Nucleation of superconductivity in a film in a stepped magnetic field

The linearized Ginzburg–Landau operator H = −∂²/∂x² + (−i∂/∂y − A(x))² acts in the continuum strip, with ∂ψ/∂x = 0 at x = 0 and ∂ψ/∂x = 0 at x = 3.5. The field B = A′ is 0.5 for 0 < x < 2 and 1 for 2 < x < 3.5, and A(0) = 0. Enclose E, the bottom of the spectrum.

Bounds are rounded outwards (lower ones down, upper ones up), and the least values of G and the parabolas' minima are rounded down. Gaps come from the printed numbers.

Here A = ½x and x − 1 in turn. For ψ = e^(iky)f(x), the potential for f is (A − k)², with lowest level E(k).

From above, take f = 16 − x² on 0 < x < 3.5.
x | ∫f² | ∫f′² | ∫Af² | ∫A²f²
0 to 2 | 6496/15 | 32/3 | 592/3 | 13024/105
2 to 3.5 | 17703/160 | 93/2 | 107883/640 | 1220661/4480
The best k is ⟨A⟩ ≈ 0.6730, with energy 0.1051 + 0.7293 − 0.4529, so E ≤ 0.382.

At k = 0.5, for any continuous F, expanding ∫(f′ + Ff)² ≥ 0 bounds E(k) by the least of G = F′ − F² + (A − 0.5)².
x | F | G | least
0 to 0.25 | 0.12x | 0.37 − 0.5x + 0.2356x² | 0.259
0.25 to 0.5 | −0.02 + 0.2x | 0.4496 − 0.492x + 0.21x² | 0.256
0.5 to 0.75 | −0.06 + 0.28x | 0.5264 − 0.4664x + 0.1716x² | 0.273
0.75 to 1 | −0.09 + 0.32x | 0.5619 − 0.4424x + 0.1476x² | 0.267
1 to 1.25 | −0.13 + 0.36x | 0.5931 − 0.4064x + 0.1204x² | 0.273
1.25 to 1.5 | −0.13 + 0.36x | 0.5931 − 0.4064x + 0.1204x² | 0.254
1.5 to 1.75 | −0.13 + 0.36x | 0.5931 − 0.4064x + 0.1204x² | 0.250
1.75 to 2 | −0.13 + 0.36x | 0.5931 − 0.4064x + 0.1204x² | 0.250
2 to 2.25 | −0.13 + 0.36x | 2.5931 − 2.9064x + 0.8704x² | 0.261
2.25 to 2.5 | 0.32 + 0.16x | 2.3076 − 3.1024x + 0.9744x² | 0.260
2.5 to 2.75 | 1.32 − 0.24x | 0.2676 − 2.3664x + 0.9424x² | 0.241
2.75 to 3 | 3.08 − 0.88x | −8.1164 + 2.4208x + 0.2256x² | 0.246
3 to 3.25 | 5.84 − 1.8x | −33.6556 + 18.024x − 2.24x² | 0.256
3.25 to 3.5 | 9.09 − 2.8x | −83.1781 + 47.904x − 6.84x² | 0.262
The boundary terms have the right sign, as F(0) = 0 ≥ 0 and F(3.5) = −0.71 ≤ 0, so E(0.5) ≥ 0.241, against an uncertified estimate of 0.327.

A ranges from 0 to 2.5, and beyond those k the potential only rises. In between, E(k) − k² is a minimum of functions linear in k, so it's concave and lies above its chords. Fine step potentials bound E(k) at each node:
k | E(k) ≥ | parabola below E back to the last node (rounded) | its minimum
0 | 0.516 | – | –
0.4 | 0.335 | k² − 0.8525k + 0.5160 | 0.335 at 0.4
0.5 | 0.327 | k² − 0.9800k + 0.5670 | 0.326 at 0.49
0.6 | 0.331 | k² − 1.0600k + 0.6070 | 0.326 at 0.53
0.8 | 0.370 | k² − 1.2050k + 0.6940 | 0.330 at 0.60
1.2 | 0.477 | k² − 1.7325k + 1.1160 | 0.365 at 0.87
1.7 | 0.516 | k² − 2.8220k + 2.4234 | 0.432 at 1.41
2.5 | 0.979 | k² − 3.6213k + 3.7821 | 0.503 at 1.81
The weakest stretch, 0.5 to 0.6, gives E ≥ 0.326.

Finite elements at k = 0.511 give E ≤ 0.326988. Adding nodes where the bound is weakest, with each E(k) bounded to five places:
nodes | weakest k | lower | gap/max abs(B) | seconds
2 | 1.16 | −0.9 | 1.2 | 0.07
4 | 1.66 | 0.268 | 0.059 | 0.1
7 | 0.44 | 0.3233 | 0.0037 | 0.2
10 | 0.49 | 0.326937 | 5.1e-5 | 0.2
With 10 nodes, the parabolas stay above the unrounded upper bound outside [0.4, 0.53], so any minimizing k lies there.

At k = 0.511, ⟨x⟩ ≈ 0.98, ⟨(A − k)²⟩ ≈ 0.161 and E″ ≈ 1.2, and the regions hold 0.9074 and 0.0926 of the state (uncertified). The commutator bound H ≥ B ≥ 0.5 is false here, as it omits a boundary term.